Ground-state conditions on ⟨ZZ⟩ for the transverse-field Ising ferromagnet on a bond-depleted checkerboard lattice, J = (−1, −0.5, −0.8, −0.6), h = 1.5

Spins 1/2 with Pauli matrices X, Y, Z sit on an infinite checkerboard lattice with 1/6 of its bonds removed. Its 2D cell has four sites (A, B1, B2, C), and B1(−1,0) is B1 shifted by (−1,0) cells. Each cell's ten bonds form four symmetry classes:
class 1, J₁ = −1: A–B1, A–B1(−1,0), A–B2, A–B2(−1,0) (making one-dimensional strands)
class 2, J₂ = −0.5: B1–C, B1–C(1,0), B2–C(0,1), B2–C(1,1) (making one-dimensional strands)
class 3, J₃ = −0.8: B1–B2 (making dimers)
class 4, J₄ = −0.6: A–A(1,0) (making chains)
H = Σ J ZᵢZⱼ − h Σ Xᵢ counts each bond once, with h = 1.5. Bound z₂, the mean of ⟨ZZ⟩ over the class-2 bonds, from both sides, for every periodic state that has the least energy per site, e.

Bounds and ranges are rounded outwards (lower ends down, upper ends up). Widths and percentages come from the printed numbers.

Let z₁, z₂, z₃, z₄ be the means of ⟨ZZ⟩ over each class and x(A), x(B), x(C) those of ⟨X⟩ over each letter's sites. Then e = −z₁ − 0.5 z₂ − 0.2 z₃ − 0.15 z₄ − 0.375 x(A) − 0.75 x(B) − 0.375 x(C). A ground state is stationary, ⟨[H, O]⟩ = 0 for any local O. It is also stable, ⟨P†[H, P]⟩ ≥ 0, as no local operator P can lower its energy (Bratteli–Kishimoto–Robinson). Both conditions are linear in the state, so they survive averaging over symmetries.

Call B1 site 0 and its neighbours A, A(1,0), C, C(1,0), B2 sites 1 to 5. Then
  [H, Z₀]/2i = 1.5 Y₀
  [H, Y₀]/2i = −1.5 Z₀ + X₀Z₁ + X₀Z₂ + 0.5 X₀Z₃ + 0.5 X₀Z₄ + 0.8 X₀Z₅
For P = aZ₀ + ibY₀, stability reads a²(1.5 x(B)) + 2ab(1.5) + b²(1.5 x(B) + 2z₁ + z₂ + 0.8 z₃) ≥ 0 for all real a and b. So x(B) > 0 and, since |⟨ZZ⟩| ≤ 1, the determinant gives 1.5 x(B)² + 3.8 x(B) ≥ 1.5. That alone proves x(B) ≥ 0.347.
Stationarity of Y₀Z₁, with equivalent strings merged, is
  x(B) + 1.5 ⟨Y₀Y₁⟩ − 1.5 z₁ + ⟨X₀Z₁Z₂⟩ + 0.5 ⟨X₀Z₁Z₃⟩ + 0.5 ⟨X₀Z₁Z₄⟩ + 0.8 ⟨X₀Z₁Z₅⟩ = 0.

Any state bounds e from above. These repeat a unit along the given cell vectors, perhaps with commuting or disjoint gates on top, so that interval arithmetic can evaluate them on the infinite lattice.
optimized unit | repeated by | e ≤
four unentangled spins | (1,0) (0,1) | −2.1834
four spins with 10 commuting gates exp(−iθSᶻSᶻ), one a bond, in local axes | (1,0) (0,1) | −2.1865
one 16-site cluster | (2,1) (2,−1) | −2.1856
one 16-site cluster joined by one 4-site, two 3-site and one 2-site gate | (2,1) (2,−1) | −2.1862

The matrix ⟨P†Q⟩ over any list of operators is positive semidefinite in every state. A ground state averaged over symmetries keeps its energy, so entries can be equated under translations and 4 point operations, and many vanish or coincide by spin symmetries and time reversal. Optimizing over the remaining entries, or moments, is a semidefinite program, whose dual certificate is verified in interval arithmetic. Lists are centred on A, B1 and C, with 1 included, and reach is the sum of an operator's sites' distances from the centre, in bonds. This positivity uses X, Y, Z to reach 2 (57+51+51); H's own bond strings to reach 4 (36+30+32); other Pauli strings on bonds to reach 2 (96+64+32). Stability uses X, Y, Z to reach 1 (21+18+15); bond strings to reach 1 (54+45+36). The equations come from those short products O of two listed operators whose commutator needs no new moment. Each row minimizes and maximizes z₂, and also e where no trial energy is assumed.
row | constraints | moments | equations | z₂ | width, of the possible 2 | e | seconds for z₂
1 | positivity, and e at most the unentangled state's | 1160 | 0 | 0.599 to 0.793 | 9.7% | ≥ −2.1904 | 3
2 | positivity, and e at most the best trial state's | 1160 | 0 | 0.627 to 0.772 | 7.3% | ≥ −2.1904 | 3
3 | positivity and stationarity, with no trial state | 1160 | 27 | −0.774 to 0.790 | 78% | −2.1902 to 1.7112 | 2
4 | row 3, and stability for P on one site | 1160 | 27 | 0.020 to 0.714 | 35% | −2.1902 to −1.5432 | 3
5 | row 3, and stability for sums of one-site operators | 1160 | 27 | 0.028 to 0.712 | 34% | −2.1902 to −1.6317 | 3
6 | row 5, with bond strings in those sums | 1327 | 72 | 0.030 to 0.706 | 34% | −2.1899 to −1.7486 | 4
7 | row 6 without stationarity | 1327 | 0 | 0.029 to 0.707 | 34% | −2.1902 to −1.7245 | 5
8 | row 6, and e at most the best trial state's | 1327 | 72 | 0.679 to 0.706 | 1.4% | ≥ −2.1899 | 5
9 | row 8 with longer lists | 3465 | 330 | 0.687 to 0.706 | 0.95% | ≥ −2.1888 | 50

Row 9 takes X, Y, Z to reach 3 (111+111+105); H's own bond strings to reach 5 (58+55+56) for positivity and X, Y, Z to reach 2 (57+51+51) for stability. The trial energy alone (row 2) leaves a window of 0.145, stability and stationarity alone (row 6) leave 0.676, and together (row 8) they leave 0.027. With no wavefunction at all, the conditions prove e ≤ −1.7486, which is weaker than even the unentangled state.

The rows' certificates aren't printed. Row 9 gives the best lower bound on e, and a trial state the best upper one. So −2.1888 ≤ e ≤ −2.1865, which is 0.0031 to 0.0054 below the unentangled state's −2.1834. Quantum Monte Carlo on 880 sites at temperature 1/10 gives an uncertified −2.1865 ± 0.0006.
The result is 0.687 ≤ z₂ ≤ 0.706, from row 9. The unentangled state has 0.708, which is ruled out, and the best trial state has 0.705. Row 8 also bounds other symmetry-averaged means:
mean | proved range
z₁ | 0.850 to 0.870
z₃ | 0.814 to 0.834
z₄ | 0.884 to 0.907
ZZ on A–C (2 steps apart) | 0.699 to 0.732
ZZ on A–C(1,0) (2 steps apart) | 0.697 to 0.732
ZZ on A–B1(0,1) (3 steps apart) | 0.814 to 0.869

At other fields, row 6 needs no trial state to give:
h | z₂ | e | width of e's range, relative to its lower end
0.5 | 0.005 to 0.962 | −1.8881 to −0.7931 | 58%
1 | 0.017 to 0.855 | −2.0016 to −1.2861 | 36%
2 | 0.044 to 0.540 | −2.4526 to −2.2102 | 9.9%
2.5 | 0.056 to 0.375 | −2.7889 to −2.6771 | 4.0%
3.5 | 0.069 to 0.129 | −3.6455 to −3.6302 | 0.42%